A four-state model of the spatial extent of trans-diphosphene, bounded by hand

trans-Diphosphene, HPPH, is a chain H–P–P–H with dihedral angle τ (0° is cis), with its middle bond along z, lying in the yz plane when planar. It has P–H = 1.44 Å, P–P = 2.04 Å, ∠HPP = 94° and τ = 180°. Take the Coulomb Hamiltonian Ĥ of 8 electrons (24 more are frozen) in 8 orbitals: 6bu² 6ag² 7ag² 2au² of Hartree–Fock (RHF) in cc-pVDZ, and the 4 virtual combinations closest to the STO-3G space. A is the spatial extent, Σr² over the 8 active electrons, about the centre of nuclear charge (in a₀²).

Keep only the RHF determinant Φ and the normalized parts 2au² → 2bg² of ĤΦ, 6bu → 7bu of AΦ and 7ag 2au → 2bg 7bu of ĤΦ. In that order, rounding defines a finite model. With rows separated by semicolons, the energy above Φ's, in 0.01 Eh, is
H = [0, 10, 0, 7; 10, 45, 0, 7; 0, 0, 58, −9; 7, 7, −9, 78],
and A = 85.081 + 0.1B, with
B = [0, 0, 44, 0; 0, −16, 0, 0; 44, 0, −15, 0; 0, 0, 0, −42].
Enclose ⟨B⟩ in the lowest eigenvector ψ of H, whose eigenvalue is E₀. Bounds are rounded outwards.

The bounds on s² and 2sΔ, and the second proof's energy U, are rounded up before they are used. Widths and the percentage come from the printed numbers.

Without its first row and column, H has Gershgorin discs that start at 45 − 7 = 38, 58 − 9 = 49 and 78 − 7 − 9 = 62. By interlacing, its second eigenvalue is at least β = 38. The discs of B give −59 ≤ B ≤ 44. A trial vector with mean energy U and variance σ² is within an angle of ψ whose sine s obeys s² ≤ σ²/(σ² + (β − U)²). If B has mean b and variance Δ² in it, splitting ψ along and across it gives b − 2sΔ − s²(b + 59) ≤ ⟨B⟩ ≤ b + 2sΔ + s²(44 − b).

Φ itself has U = b = 0, σ² = 10² + 7² = 149 and Δ² = 44² = 1936. So s² ≤ 149/(149 + 38²) ≈ 0.0936, 2sΔ ≤ 27.0, and ⟨B⟩ lies in [−33, 32].

First-order perturbation theory gives (1, −10/45, 0/58, −7/78), and 20 times that rounds to v = (20, −4, 0, −2). Then v·v = 420, Hv = (−54, 6, 18, −44) and Bv = (0, 64, 880, 84), so U = −1016/420 ≈ −2.41905, σ² = 5212/420 − U² ≈ 6.5577, b = −424/420 ≈ −1.010 and Δ² = 785552/420 − b² ≈ 1869. So s² ≤ 6.5577/(6.5577 + 40.419²) ≈ 0.00400, 2sΔ ≤ 5.47, and ⟨B⟩ lies in [−7, 5].

Correcting each entry but the first by its residual over H_ii − U gives (20, −4 + 3.7/47.4, −18/60.4, −2 + 48.8/80.4), and 5 times that rounds to v = (100, −20, −1, −7). Then v·v = 10450, Hv = (−249, 51, 5, 23) and Bv = (−44, 320, 4415, 294), so U = −26086/10450 ≈ −2.49626794, σ² = 65156/10450 − U² ≈ 0.0036703, b = −17273/10450 ≈ −1.653 and Δ² = 19682997/10450 − b² ≈ 1881. So s² ≤ 0.0036703/(0.0036703 + 40.496²) ≈ 2.24×10⁻⁶, 2sΔ ≤ 0.130, and ⟨B⟩ lies in [−1.79, −1.52].

A second proof needs no gap. If H + λB − L is positive, its mean in ψ gives λ⟨B⟩ ≥ L − E₀ ≥ L − U, with U = −2.49626 from the last v. Each L is just under the lowest eigenvalue of H + λB, found numerically, at the best of 12 round λ of each sign. For λ = 0.001 and L = −2.49806 that matrix is [2.49806, 10, 0.044, 7; 10, 47.48206, 0, 7; 0.044, 0, 60.48306, −9; 7, 7, −9, 80.45606]. Eliminating from the last row up, exactly but shown rounded, leaves [1.889032, 9.390972, 0.827036; 9.390972, 46.873032, 0.783036; 0.827036, 0.783036, 59.476299], then [1.877532, 9.380084; 9.380084, 46.862723], and finally 1.877532 − 9.380084²/46.862723 ≈ 6×10⁻⁶. All pivots are positive, so ⟨B⟩ ≥ (−2.49806 + 2.49626)/0.001 = −1.8.

For λ = −0.002 and L = −2.49305 that matrix is [2.49305, 10, −0.088, 7; 10, 47.52505, 0, 7; −0.088, 0, 60.52305, −9; 7, 7, −9, 80.57705]. Eliminating from the last row up, exactly but shown rounded, leaves [1.884936, 9.391886, 0.69386; 9.391886, 46.916936, 0.78186; 0.69386, 0.78186, 59.517801], then [1.876847, 9.382771; 9.382771, 46.906665], and finally 1.876847 − 9.382771²/46.906665 ≈ 5×10⁻⁶. All pivots are positive, so ⟨B⟩ ≤ (−2.49305 + 2.49626)/(−0.002) = −1.605.

The second proof's interval is 1.4 times narrower than the first proof's best. Together they put ⟨B⟩ in [−1.79, −1.605], and this model's ⟨A⟩ in [84.902, 84.9205] a₀². Diagonalization (uncertified) gives E₀ = −2.49632, a second eigenvalue of 44.7 against β = 38, and ⟨B⟩ = −1.702, of whose size the width is 11%. With all ¹Ag states of these orbitals, ⟨A⟩ would be 84.97; the bounds cover neither the truncation nor the rounding.